Anisotropic two-mode Rabi model with a Stark term and a Kerr term: fourth level of a sector

A doublet (σz = ±1, σ₊ = σ₋† = |↑⟩⟨↓|) couples to untruncated oscillators a and b. In units of a's quantum,
H = a†a + b†b + σz − 0.25σz a†a + 0.5a†²a² + 0.1(abσ₊ + a†b†σ₋) + 0.25(a†b†σ₊ + abσ₋).
Enclose the fourth-lowest eigenvalue E among the states that H connects to |0,0,↓⟩ (no quanta in a, none in b).

Bounds are rounded outwards (lower ones down, upper ones up). Gaps and percentage errors come from the printed numbers.

abσ₊ annihilates |0,0,↓⟩, and a†b†σ₊ and a†b†σ₋ alternately generate |0,0,↓⟩, |1,1,↑⟩, |2,2,↓⟩, |3,3,↑⟩, |4,4,↓⟩, …. In this chain d(n) = ⟨n|H|n⟩ and β(n) = ⟨n−1|H|n⟩², counting sites from 0.
|2j,2j,↓⟩: d(2j) = 2j + 2j − 1 + 0.25(2j) + 0.5(2j)(2j−1) = 2j² + 3.5j − 1, β(2j) = 0.01(2j)².
|2j+1,2j+1,↑⟩: d(2j+1) = (2j+1) + (2j+1) + 1 − 0.25(2j+1) + 0.5(2j+1)(2j) = 2j² + 4.5j + 2.75, β(2j+1) = 0.0625(2j+1)².
Thus d = −1, 2.75, 4.5, 9.25, 14, 19.75, 27.5, 34.25, … and β = 0, 0.0625, 0.04, 0.5625, 0.16, 1.5625, 0.36, 3.0625, ….

For any weight q > 0, a link can lower the energy by at most qψ(n)² + (β/q)ψ(n−1)², by a completed square. So H ≥ diag R, with R(n) = d(n) − q(n) − β(n+1)/q(n+1) and q(0) = 0. For the tail, q(2j) = 2j and q(2j+1) = 2(2j+1) give
R(2j) = 2j² + 3.5j − 1 − 2j − 0.03125(2j+1) = 2j² + 1.4375j − 1.03125,
R(2j+1) = 2j² + 4.5j + 2.75 − 2(2j+1) − 0.01(2j+2) = 2j² + 0.48j + 0.73.
Beyond site 6, R(n) ≥ R(7) = 20.17 ≥ x = 9.33, so there the pivots of H − x, eliminated inwards by p(n) = d(n) − x − β(n+1)/p(n+1), are at least q(n). From q(7) = 14, rounding down:
p(6): 18.17 − 3.0625/14 → 17.951
p(5): 10.42 − 0.36/17.951 → 10.399
p(4): 4.67 − 1.5625/10.399 → 4.519
p(3): −0.08 − 0.16/4.519 → −0.116
p(2): −4.83 + 0.5625/0.116 → 0.019
p(1): −6.58 − 0.04/0.019 → −8.686
p(0): −10.33 + 0.0625/8.686 → −10.323
With three negative pivots, Sylvester's law of inertia allows at most three levels below x, so E ≥ 9.33.

Cutting the chain after site 6 can only raise each level (Ritz). At x = 9.332, rounding up:
p(6): 18.168 → 18.168
p(5): 10.418 − 0.36/18.168 → 10.399
p(4): 4.668 − 1.5625/10.399 → 4.518
p(3): −0.082 − 0.16/4.518 → −0.117
p(2): −4.832 + 0.5625/0.117 → −0.024
p(1): −6.582 + 0.04/0.024 → −4.915
p(0): −10.332 + 0.0625/4.915 → −10.319
Four are negative, so E < 9.332.

Likewise, with more digits and enough sites to converge, for levels 1 to 5:
level | uncoupled | lower | upper
1 | −1 | −1.0167 | −1.0166
2 | 2.75 | 2.7427 | 2.7428
3 | 4.5 | 4.4077 | 4.4078
4 | 9.25 | 9.3311 | 9.3312
5 | 14 | 13.7732 | 13.7733
Levels 2 and 3 stay at least 1.66 apart.

Levels 3 to 5 have the mean spacing D ≈ 4.68. Each row is a separate certificate, whose pivots keep more digits than the worked ones.
last site kept | lower (pivots) | upper (chain cut there) | gap/D | time
3 | 9.326 | 9.366 | 0.0085 | 4 ms
4 | 9.3311 | 9.3323 | 2.6e-4 | 4 ms
5 | 9.3311644 | 9.3311711 | 1.4e-6 | 4 ms
6 | 9.331168841 | 9.331168868 | 5.8e-9 | 4 ms

The uncertified eigenvector's largest weights are 96.9% on |3,3,↑⟩ and 2.3% on |2,2,↓⟩, with ⟨a†a⟩ ≈ 2.98, ⟨b†b⟩ ≈ 2.98 and ⟨σz⟩ ≈ 0.938. Second-order perturbation theory about site 3 gives 9.25 + 0.5625/4.75 − 0.16/4.75 ≈ 9.33474, which is too high by 0.076% of D.